Six-state clock model on the maple-leaf lattice, with J₁, J₁′, J₁″ and J₂

The infinite maple-leaf lattice consists of the integer points (x, y) with x + 3y not divisible by 7, with metric R² = x² + xy + y². Each site has an angle φ that is a multiple of 60°, and H = Σ 2J cos(φᵢ − φⱼ), counting each pair once, with couplings labelled by symmetry class.

class | R² | example | pairs per site
1 | 1 | (1,0) to (2,0) | 1
1′ | 1 | (1,0) to (0,1) | 1
1″ | 1 | (0,1) to (1,1) | 1/2
2 | 3 | (−1,0) to (0,1) | 1

Bound the ground-state energy per site, E₀, for (J₁, J₁′, J₁″, J₂) = (−5, −1, 4, 2), (12, −1, 8, −2), (4, 2, −1, −1) and (3, −3, 1, −2).

With spatial averages C = ⟨2cos(φᵢ − φⱼ)⟩, the energy per site is E = J₁C₁ + J₁′C₁′ + (1/2)J₁″C₁″ + J₂C₂. An inequality that holds in every state of a small cluster can be averaged over all the cluster's symmetry images. That makes it a linear constraint on these moments in any configuration, periodic or not. Below, a, b, c, … are the values on a cluster's sites, in order, and brackets give the classes of their pairs. Each step adds a constraint that the last optimum violates, and minimizes E again. The steps were picked from a wider search, with the final certificate known.

For (−5, −1, 4, 2), E = −5C₁ − C₁′ + 2C₁″ + 2C₂. Term by term, E ≥ −20 at the moments (C₁, C₁′, C₁″, C₂) = (2, 2, −2, −2).
On the equilateral triangle a (1,0), b (0,1), c (1,1) [ac in class 1; ab in 1′; bc in 1″], with [ab] for 2cos(a − b), −[ab] − 2[ac] + [bc] ≥ −4 in all 6³ states, so L₁ = 4 − 2C₁ − C₁′ + C₁″ ≥ 0. It was −4 at the last optimum; now linear programming gives E ≥ −16 at (2, −2, −2, −2).
On the equilateral triangle a (1,−1), b (−1,0), c (0,1) [all pairs in class 2], [ab] + [ac] + [bc] ≥ −3 in all 6³ states, so L₂ = 1 + C₂ ≥ 0. It was −1; now E ≥ −14 at (2, −2, −2, −1).
On (1,0), (−1,1), (0,1) [ac, bc in 1′; ab in 2], [ab] + 2[ac] + [bc] ≥ −4 in all 6³ states, so L₃ = 4 + 3C₁′ + C₂ ≥ 0. It was −3; now E ≥ −13 at (2, −1, −1, −1).
The certificate is E + 13 = 2L₁ + (5/3)L₂ + (1/3)L₃ + (2 − C₁), in which no term is negative. From above, a search of periodic cells suggests φ = 240° where x − 4y ≡ 1, 2, 5, 6, 10, 18 mod 21; φ = 120° for 11, 12, 13, 15, 16, 17; otherwise φ = 0° (18-site cell). Per cell 2cos(φᵢ − φⱼ) sums to 36 over 18, 0 over 18, 0 over 9 and −18 over 18 pairs, and the moments are (2, 0, 0, −1), so −13 ≤ E₀ ≤ −12. The gap, (1/3)·3 = 1, comes from L₃ = 3. The search did not close it.
Relative to the ordering energy (a uniformly random configuration’s energy minus this one’s), 12, the gap went 67%, 33%, 17%, 8.3%, and dropping one constraint widens it to 50% (L₁), 22% (L₂) or 17% (L₃). The simpler choice of φ = 180° where 2x − y ≡ 1, 2, 4 mod 7; otherwise φ = 0° (6-site cell) has moments (2, −2, −2, 2), so the certificate's nonzero term is L₂ = 3, and it lies (5/3)·3 = 5 above the lower bound.

For (12, −1, 8, −2), E = 12C₁ − C₁′ + 4C₁″ − 2C₂. With L₁ to L₃, E ≥ −38 at (−2, 2, −2, 2).
On (1,0), (2,0), (1,1) [all pairs in class 1], [ab] + [ac] + [bc] ≥ −3 in all 6³ states, so L₄ = 1 + C₁ ≥ 0. It was −1; now E ≥ −26 at (−1, 2, −2, 2).
On the sites of L₁, −[ab] − [ac] + 2[bc] ≥ −4 in all 6³ states, so L₅ = 4 − C₁ − C₁′ + 2C₁″ ≥ 0. It was −1; now E ≥ −25 at (−1, 1, −2, 2).
The certificate is E + 25 = 13L₄ + L₅ + 2(2 + C₁″) + 2(2 − C₂). Take φ = 300° where x − 4y ≡ 1, 4, 16 mod 21; φ = 240° for 5, 17, 20; φ = 180° for 2, 8, 11; φ = 120° for 3, 6, 12; φ = 60° for 9, 15, 18; otherwise φ = 0° (18-site cell). Per cell 2cos(φᵢ − φⱼ) sums to −18 over 18, 18 over 18, −18 over 9 and 36 over 18 pairs, which matches the optimum, so E₀ = −25.
Relative to the ordering energy, 25, the gap went 52%, 4.0%, 0, and dropping one constraint reopens it to 52% (L₄) or 4.0% (L₅). For general couplings the multipliers are J₁ − J₁′ on L₄, −J₁′ on L₅, (4J₁′ + J₁″)/2 on (2 + C₁″) and −J₂ on (2 − C₂). Varying J₂ alone, the proof holds for J₂ ≤ 0. Above 0 the structure is beaten by φ = 300° where 2x − y ≡ 3 mod 7; φ = 240° for 1; φ = 180° for 5; φ = 120° for 4; φ = 60° for 6; otherwise φ = 0° (6-site cell), with moments (−1, 1, −2, −1).

For (4, 2, −1, −1), E = 4C₁ + 2C₁′ − (1/2)C₁″ − C₂. With L₁ to L₅, E ≥ −11 at (−1, −2, 2, 2).
On the sites of L₁, 2[ab] − [ac] − [bc] ≥ −4 in all 6³ states, so L₆ = 4 − C₁ + 2C₁′ − C₁″ ≥ 0. It was −1; now E ≥ −21/2 at (−1, −2, 1, 2).
The certificate is E + 21/2 = (9/2)L₄ + (1/2)L₆ + (2 + C₁′) + (2 − C₂). Take φ = 300° where x − 4y ≡ 1, 4, 16 mod 21; φ = 240° for 3, 6, 12; φ = 180° for 9, 15, 18; φ = 120° for 5, 17, 20; φ = 60° for 2, 8, 11; otherwise φ = 0° (18-site cell). Per cell 2cos(φᵢ − φⱼ) sums to −18 over 18, −36 over 18, 9 over 9 and 36 over 18 pairs, which matches the optimum, so E₀ = −21/2.
Relative to the ordering energy, 21/2, the gap went 4.8%, 0, and dropping one constraint reopens it to 43% (L₄) or 4.8% (L₆). As C₁″ = 1 − L₄ − L₆ + 2(2 + C₁′), any configuration within ε of E₀ has 1 − 2ε ≤ C₁″ ≤ 1 + 2ε.

For (3, −3, 1, −2), E = 3C₁ − 3C₁′ + (1/2)C₁″ − 2C₂. With L₁ to L₆, E ≥ −55/4 at (−1, 2, −3/2, 2).
On the sites of L₁, −2[ab] − [ac] + [bc] ≥ −4 in all 6³ states, so L₇ = 4 − C₁ − 2C₁′ + C₁″ ≥ 0. It was −1/2; now E ≥ −27/2 at (−1, 2, −1, 2).
The certificate is E + 27/2 = (7/2)L₄ + (1/2)L₇ + 2(2 − C₁′) + 2(2 − C₂). Take φ = 300° where x − 4y ≡ 1, 4, 5, 16, 17, 20 mod 21; φ = 180° for 2, 3, 6, 8, 11, 12; otherwise φ = 60° (18-site cell). Per cell 2cos(φᵢ − φⱼ) sums to −18 over 18, 36 over 18, −9 over 9 and 36 over 18 pairs, which matches the optimum, so E₀ = −27/2.
Relative to the ordering energy, 27/2, the gap went 1.9%, 0, and dropping one constraint reopens it to 26% (L₄) or 1.9% (L₇). For general couplings the multipliers are (2J₁ + J₁″)/2 on L₄, J₁″/2 on L₇, −J₁′ − J₁″ on (2 − C₁′) and −J₂ on (2 − C₂). Varying J₁″ alone, the proof holds for 0 ≤ J₁″ ≤ 3.

The searches whose results were kept took 0.1 s.